Casimir inequalities for a spin-(½, ½, 1, ½, 1) Heisenberg strip with five sites and one square per cell

Each cell n ∈ ℤ has spins aₙ, bₙ, cₙ, dₙ and fₙ of lengths ½, ½, 1, ½ and 1 (ħ = 1), and

H = Σₙ [aₙ·bₙ + bₙ·dₙ + 2 (aₙ·cₙ + cₙ·dₙ) + bₙ·fₙ + fₙ·bₙ₊₁].

Bound the ground-state energy per cell, e, in exact rationals by adding angular momenta.

Bounds and percentage ranges are rounded outwards (lower ends down, upper ends up), but a fraction's decimal after ≈ is rounded to the nearest. The gap and percentages come from the printed bounds.

Averaged over n, let x = ⟨aₙ·bₙ + bₙ·dₙ⟩/2, y = ⟨aₙ·cₙ + cₙ·dₙ⟩/2 and z = ⟨bₙ·fₙ + fₙ·bₙ₊₁⟩/2, so that e = 2x + 4y + 2z. A block here is two groups of spins, with one coupling inside each and one between them. The pairs in a group of total length A add up to [A(A + 1) − Σs(s + 1)]/2, and groups of lengths A ≥ B have a scalar product in [−B(A + 1), AB]. A block's lowest level, averaged over its images under the lattice's symmetries, is a linear inequality on the means, and a linear program combines these.

Single bonds give x ≥ −3/4, y ≥ −1 and z ≥ −1, so e ≥ −3/2 − 4 − 2 = −15/2 = −7.5.

Blocks of three spins:
- a₁·(b₁ + c₁) ≥ −½×(3/2 + 1), so x + y ≥ −5/4 (the last optimum had −7/4).
- b₂·(f₁ + f₂) ≥ −½×(2 + 1), so z ≥ −3/4 (was −1).
Then e = 2(x + y) + 2y + 2z ≥ −5/2 − 2 − 3/2 = −6. An optimal point is x = −1/4, y = −1, z = −3/4. Such blocks of four, five or six gain nothing in x, y and z alone.

All two-group blocks of up to six among seven consecutive spins (ordered a₁, b₁, c₁, d₁, f₁, a₂, …), with 16 unknowns, stay at −6.

From above, take products of blocks in which two groups at full length are coupled to their least total spin. The projection theorem gives the moments, and a bond between blocks has their product. Periods of 1 and 2 cells were searched.
- Single spins, repeated every cell: point a₁, d₁, f₁ up and b₁, c₁ down. Then x = −1/4, y = −1/2 and z = −1/2, so e ≤ −7/2 = −3.5.
- Pairs, repeated every cell: couple c₁ with d₁ to total spin ½, pointing down, so that ⟨c₁·d₁⟩ = −1, ⟨cᶻ₁⟩ = −2/3 and ⟨dᶻ₁⟩ = 1/6; point a₁, f₁ up and b₁ down. Then x = (−1/4 − 1/12)/2 = −1/6, y = (−1 − 1/3)/2 = −2/3 and z = −1/2, so e ≤ −4.
- Up to five spins, repeated every two cells: couple a₁ + d₁ (spin 1) with c₁ to a singlet, so that, for example, ⟨a₁·c₁⟩ = −1; likewise a₂ + d₂ with c₂; couple f₁ + f₂ (spin 2) with b₂ + b₃ (spin 1) to total spin 1, pointing up, so that, for example, ⟨f₁·b₂⟩ = −3/4, ⟨fᶻ₁⟩ = 3/4 and ⟨bᶻ₂⟩ = −1/4. Then x = 0, y = −1 and z = (−3×3/4 − 3/16)/4 = −39/64, so e ≤ −167/32 ≈ −5.2188.

Numerically, locally translation-invariant density matrices on 9 spins certify e ≥ −5.651 (0.9 s for the best cluster tried), and a matrix-product state of bond dimension 32 certifies e ≤ −5.606 (0.8 s). The gap between the rational bounds −6 and −167/32 is 0.781, about 14% of |e| ≈ 5.606. By the numerical bounds, the rational lower bound's own error is 44 to 51% of that gap.

The matrix-product state has x = −0.156, y = −0.975 and z = −0.697 (uncertified). Its excess over −6 is the sum of each inequality's slack times its multiplier:

inequality | slack | multiplier | product
x + y ≥ −5/4 | 0.119 | 2 | 0.238
y ≥ −1 | 0.025 | 2 | 0.050
z ≥ −3/4 | 0.053 | 2 | 0.106

These products, from the rounded means, add up to 0.394.